Gap of an XYZ ferromagnet at its factorizing field on the star lattice 3.12.12

Spins ½ sit on the star lattice 3.12.12 (each site has 2 triangle bonds and 1 linking bond). H sums a term h over the bonds: P + 3Q, where P projects on 3|↑↑⟩ − 4|↓↓⟩ and Q on the singlet. Bound the least nonzero level Δ in the limit of large tori.

All bounds are rounded outwards (lower ones down, upper ones up). The percentage width comes from the printed bounds.

In Pauli matrices, h = 1 − (99/100)XX′ − (51/100)YY′ − (1/2)ZZ′ − (7/100)(Z + Z′). The two uniform products of |↑⟩ ± (√3/2)|↓⟩ have zero energy, and overlap by 1/7 per site.

Upper bounds. Call one ground state's spin 0 and the orthogonal spin 1. Then h gives 01 the energy 99/50 and 11 the energy 1/25, with amplitude −51/50 for 01 ↔ 10 and −2√3/25 for 01 ↔ 11. Waves of a few flips become orthogonal to both ground states on large tori. One flip spread evenly over all sites costs 3 × 24/25 = 72/25. The normalized uniform waves of one flip, two on triangle bonds and two on linking bonds have the matrix [[72/25,−4√3/25,−2√6/25], [−4√3/25,148/25,0], [−2√6/25,0,199/25]], whose lowest level gives Δ ≤ 2.85. Bloch waves of all configurations within 1, 2 moves of one flip (15, 41 per cell, 0.04 s) give 2.85, 2.84, and 98.4% of the best one's weight is on single flips. Allowing up to 5 moves gains nothing in the first 3 digits.

Lower bounds come from H² ≥ γH. In H², products of disjoint bonds are ≥ 0, and adjacent ones obey {h,h′} ≥ −c(h + h′), with c set by the worse parity sector of three spins:
on ↓↑↑, ↑↓↑, ↑↑↓, ↓↓↓: h + h′ = [[93,−75,0,−24], [−75,150,−75,0], [0,−75,93,−24], [−24,0,−24,64]]/50, {h,h′} = [[2700,−6975,6201,−2568], [−6975,11250,−6975,3600], [6201,−6975,2700,−2568], [−2568,3600,−2568,2048]]/2500, c = 0.7529 ≤ 0.753
Also h ≤ h² ≤ 3h. So each bond is left with γ = 1 − 4 × 0.753 ≈ −2.0, which proves nothing.

Knabe's argument squares the star of bonds at each site, which counts each adjacent pair once and each h² twice. The star of 3 has gap ≥ 1.211 (a root of 625x³ − 6250x² + 15576x − 10809). Then each bond is left with γ = 1.211 + 1.211 − 3 ≈ −0.58, which proves nothing.
The triangles of bonds have gap 43/25. Square each instead, correct the count of h², and pay c for the adjacent pairs left over. Then the weakest bonds, the linking ones, are left with γ = 1 − 4 × 0.753 ≈ −2.0, which proves nothing.

A semidefinite program instead splits H² − γH, sharing out its nearby products and each P and Q among clusters so that every cluster's operator is ≥ 0:
clusters added | shapes so far | unknown weights | Δ ≥ | seconds
three connected sites | 2 | 6 | 0.985 | 0.02
a site with its neighbours and all their mutual bonds | 3 | 16 | 1.29 | 0.03
all connected sets of 4 | 5 | 28 | 1.51 | 0.06
all connected sets of 5 | 8 | 69 | 1.64 | 0.1
Without the products of disjoint bonds, the last row would give 1.28.

So 1.64 ≤ Δ ≤ 2.84, a width of 42% of the upper bound.